Ground-state conditions on ⟨X⟩ for the transverse-field Ising model on the Kekulé honeycomb lattice, J = (−1, 0.5), h = 1.2

Spins 1/2 with Pauli matrices X, Y, Z sit on the infinite Kekulé honeycomb lattice. Its 2D cell has six sites (A1 to A6), and A6(0,−1) is A6 shifted by (0,−1) cells. Each cell's nine bonds form two symmetry classes:
class 1, J₁ = −1: A1–A2, A1–A4, A2–A3, A3–A6, A4–A5, A5–A6 (making hexagons)
class 2, J₂ = 0.5: A1–A6(0,−1), A2–A5(1,−1), A3–A4(1,0) (making dimers)
H = Σ J ZᵢZⱼ − h Σ Xᵢ counts each bond once, with h = 1.2. Bound x, the mean of ⟨X⟩ over the sites, from both sides, for every periodic state that has the least energy per site, e.

Bounds and ranges are rounded outwards (lower ends down, upper ends up). Widths and percentages come from the printed numbers.

Let z₁, z₂ be the means of ⟨ZZ⟩ over each class and x that of ⟨X⟩ over the sites. Then e = −z₁ + 0.25 z₂ − 1.2 x. A ground state is stationary, ⟨[H, O]⟩ = 0 for any local O. It is also stable, ⟨P†[H, P]⟩ ≥ 0, as no local operator P can lower its energy (Bratteli–Kishimoto–Robinson). Both conditions are linear in the state, so they survive averaging over symmetries.

Call A1 site 0 and its neighbours A2, A4, A6(0,−1) sites 1 to 3. Then
  [H, Z₀]/2i = 1.2 Y₀
  [H, Y₀]/2i = −1.2 Z₀ + X₀Z₁ + X₀Z₂ − 0.5 X₀Z₃
For P = aZ₀ + ibY₀, stability reads a²(1.2 x) + 2ab(1.2) + b²(1.2 x + 2z₁ − 0.5 z₂) ≥ 0 for all real a and b. So x > 0 and, since |⟨ZZ⟩| ≤ 1, the determinant gives 1.2 x² + 2.5 x ≥ 1.2. That alone proves x ≥ 0.402.
Stationarity of Y₀Z₁, with equivalent strings merged, is
  x + 1.2 ⟨Y₀Y₁⟩ − 1.2 z₁ + ⟨X₀Z₁Z₂⟩ − 0.5 ⟨X₀Z₁Z₃⟩ = 0.

Any state bounds e from above. These repeat a unit along the given cell vectors, perhaps with commuting or disjoint gates on top, so that interval arithmetic can evaluate them on the infinite lattice.
optimized unit | repeated by | e ≤
18 unentangled spins | (1,1) (1,−2) | −1.4262
twelve spins with 18 commuting gates exp(−iθSᶻSᶻ), one a bond, in local axes | (1,0) (1,−2) | −1.4489
one 12-site and one 6-site cluster | (1,1) (1,−2) | −1.4598
one 12-site and one 6-site cluster joined by four 4-site and one 2-site gate | (1,1) (1,−2) | −1.4663

The matrix ⟨P†Q⟩ over any list of operators is positive semidefinite in every state. A ground state averaged over symmetries keeps its energy, so entries can be equated under translations and 12 point operations, and many vanish or coincide by spin symmetries and time reversal. Optimizing over the remaining entries, or moments, is a semidefinite program, whose dual certificate is verified in interval arithmetic. The list is centred on A1, with 1 included, and reach is the sum of an operator's sites' distances from the centre, in bonds. This positivity uses X, Y, Z to reach 3 (57); H's own bond strings to reach 7 (36); other Pauli strings on bonds to reach 3 (72); products of spins two steps apart to reach 2 (81). Stability uses X, Y, Z to reach 3 (57); bond strings to reach 1 (27). The equations come from those short products O of two listed operators whose commutator needs no new moment. Each row minimizes and maximizes x, and also e where no trial energy is assumed.
row | constraints | moments | equations | x | width, of the possible 2 | e | seconds for x
1 | positivity, and e at most the unentangled state's | 1308 | 0 | 0.422 to 0.900 | 24% | ≥ −1.4877 | 3
2 | positivity, and e at most the best trial state's | 1308 | 0 | 0.529 to 0.814 | 14% | ≥ −1.4877 | 3
3 | positivity and stationarity, with no trial state | 1308 | 66 | −0.819 to 0.819 | 82% | −1.4871 to 1.4871 | 2
4 | row 3, and stability for P on one site | 1308 | 66 | 0.534 to 0.819 | 14% | −1.4871 to −1.2343 | 3
5 | row 3, and stability for sums of one-site operators | 1347 | 83 | 0.548 to 0.815 | 13% | −1.4869 to −1.3196 | 4
6 | row 5, with bond strings in those sums | 1469 | 131 | 0.609 to 0.803 | 9.7% | −1.4869 to −1.4182 | 7
7 | row 6 without stationarity | 1469 | 0 | 0.599 to 0.823 | 11% | −1.4877 to −1.4047 | 7
8 | row 6, and e at most the best trial state's | 1469 | 131 | 0.609 to 0.752 | 7.2% | ≥ −1.4869 | 7
9 | row 8 with longer lists | 3507 | 283 | 0.617 to 0.742 | 6.3% | ≥ −1.4815 | 49

Row 9 takes X, Y, Z to reach 5 (138); three-spin products to reach 2 (81) for positivity and X, Y, Z to reach 4 (93) for stability. The trial energy alone (row 2) leaves a window of 0.285, stability and stationarity alone (row 6) leave 0.194, and together (row 8) they leave 0.143. With no wavefunction at all, the conditions prove e ≤ −1.4182, which is weaker than even the unentangled state.

The rows' certificates aren't printed. Row 9 gives the best lower bound on e, and a trial state the best upper one. So −1.4815 ≤ e ≤ −1.4663, which is 0.0401 to 0.0553 below the unentangled state's −1.4262. Diagonalizing 12 sites with periods (1,0) (1,−2) gives an uncertified −1.4609, which the upper bound rules out for the infinite lattice.
The result is 0.617 ≤ x ≤ 0.742, from row 9. The unentangled state has 0.561, which is ruled out, and the best trial state has 0.670. Row 8 also bounds other symmetry-averaged means:
mean | proved range
z₁ | 0.500 to 0.651
z₂ | −0.364 to −0.218
ZZ on A1–A3 (2 steps apart) | 0.360 to 0.608
ZZ on A1–A3(−1,0) (2 steps apart) | −0.277 to −0.121
ZZ on A1–A6 (3 steps apart) | 0.304 to 0.601
ZZ on A1–A2(−1,0) (3 steps apart) | −0.215 to −0.024

At other fields, row 6 needs no trial state to give:
h | x | e | width of e's range, relative to its lower end
0.45 | 0.222 to 0.605 | −1.1355 to −0.7413 | 35%
0.7 | 0.349 to 0.663 | −1.2148 to −0.9802 | 19%
0.95 | 0.479 to 0.735 | −1.3334 to −1.1987 | 10%
1.45 | 0.739 to 0.856 | −1.6696 to −1.6404 | 1.7%
1.7 | 0.852 to 0.894 | −1.8779 to −1.8667 | 0.60%
2.2 | 0.933 to 0.938 | −2.3321 to −2.3306 | 0.064%